Sturmian bounds for H₆⁵⁺ as a twisted trigonal prism

Nuclei 1–3 (charge 1) are at height z = 1.8, 1.8 from the z axis, at azimuths 15°, 135° and 255°; nuclei 4–6 (charge 1) are at height z = −1.8, 1.8 from the z axis, at azimuths −15°, 105° and 225°. They are held fixed. An electron in ℝ³, at distances r₁, …, r₆ from them, has H = −½Δ − 1/r₁ − … − 1/r₆ in atomic units. We enclose its ground energy E.

Bounds are rounded outwards (lower ones down, upper ones up). Gaps come from the printed bounds.

The point group D₃ makes all 6 sites equivalent. The table gives the distances Rᵢⱼ, the potential of the other charges Zⱼ, and ⟨H⟩ (rounded up) in each nucleus's own 1s orbital. Distances, overlaps and matrices are shown rounded, but used unrounded.
site | to 1 | to 2 | to 3 | to 4 | to 5 | to 6 | Σ Zⱼ/Rᵢⱼ | 1s energy
1 | 0 | 3.12 | 3.12 | 3.72 | 4.41 | 5.01 | 1.34 | −1.83
Site 1 gives E ≤ −1.83, and merging all 6 units of charge gives E ≥ −18.

In the inner product of −½Δ + k²/2, k/rᵢ = Σₙ Pᵢₙ/n, where Pᵢₙ projects on the n² Sturmians of shell n about site i (hydrogen orbitals, all with exponent k). So H ≥ −k²/2 exactly when K = Σ ZᵢPᵢₙ/n is at most k (Birman–Schwinger). Past shell N, replacing 1/n by 1/(N+1) raises K and gives a lower bound on E, while replacing it by 0 gives an upper bound. As Σₙ Pᵢₙ = 1, either leaves a finite matrix.

For N = 1, K ≤ 3 + ½Σ ZᵢPᵢ₁, and that sum's nonzero eigenvalues are those of Mᵢⱼ = S(Rᵢⱼ)Zⱼ, with the overlap S(R) = (1+kR)e^(−kR). For a positive v, the top one lies between the least and greatest (Mv)ᵢ/vᵢ (Collatz–Wielandt). At k = 3.55, S(3.12) = 0.00019 and the rest are under 0.0005. Each row sums to 1 + 2×0.00019 + …, which unrounded is at most 1.001. So K ≤ 3 + 1.001/2 ≤ 3.55, and E ≥ −6.30125.
For the upper bound, K ≥ Σ ZᵢPᵢ₁. At k = 1.25, S(3.12) = 0.099, S(3.72) = 0.054, S(4.41) = 0.026 and S(5.01) = 0.014. Each row sums to 1 + 2×0.099 + 0.054 + 0.026 + 0.014, which unrounded is at least 1.293. So K reaches 1.293 ≥ 1.25, and E ≤ −0.78125.

More shells, with k tuned, give these bounds in interval arithmetic. Only functions invariant under D₃ are needed, as the ground state is positive.
N | functions | tail 6/(N+1) | lower | upper | gap/(−E) | time
1 | 1 | 3 | −6.13 | −0.81 | 253% | 10 ms
2 | 5 | 2 | −3.57 | −1.14 | 115% | 10 ms
3 | 14 | 3/2 | −2.60 | −1.55 | 50% | 10 ms
4 | 30 | 6/5 | −2.25 | −1.86 | 19% | 10 ms
6 | 91 | 6/7 | −2.135 | −2.071 | 3.0% | 20 ms
8 | 204 | 2/3 | −2.119 | −2.092 | 1.3% | 50 ms
12 | 650 | 6/13 | −2.1111 | −2.1037 | 0.35% | 0.5 s
16 | 1496 | 6/17 | −2.1096 | −2.1063 | 0.16% | 3.3 s
17 | 1785 | 1/3 | −2.1094 | −2.1066 | 0.13% | 4.5 s
From N = 8 to 17 the gap falls like N^−3.0. The upper bound passes site 1's −1.83 by N = 4. An uncertified Ritz calculation in 294 Gaussians gives −2.1082.

A cut only misprices the weight beyond it. Here, uncertified, are the N = 17 trial state's weights ⟨Pᵢₙ⟩ in percent, the Gaussians' ⟨1/rᵢ⟩ = −∂E/∂Zᵢ, and the same derivative of the N = 2 lower bound.
site | n=1 | 2 | 3 | 4 | 5 | 6 | n>6 | ⟨1/rᵢ⟩ | at N=2
1 | 8.7 | 13.2 | 21.5 | 25.4 | 17.1 | 7.3 | 6.8 | 0.409 | 1.18
So ⟨−½Δ⟩ ≈ −2.108 + 6×0.409 ≈ 0.35.

Multiplying every length by t, at N = 12, with the nuclear repulsion U ≥ 4.011/t:
t | E | gap/(−E) | E + U at least
0.25 | [−6.1914, −6.1888] | 0.042% | 9.85
0.5 | [−3.7140, −3.7105] | 0.094% | 4.30
0.75 | [−2.6794, −2.6745] | 0.18% | 2.66
1 | [−2.1111, −2.1037] | 0.35% | 1.89
1.25 | [−1.755, −1.743] | 0.69% | 1.45
1.5 | [−1.515, −1.495] | 1.3% | 1.15
2 | [−1.232, −1.183] | 4.1% | 0.773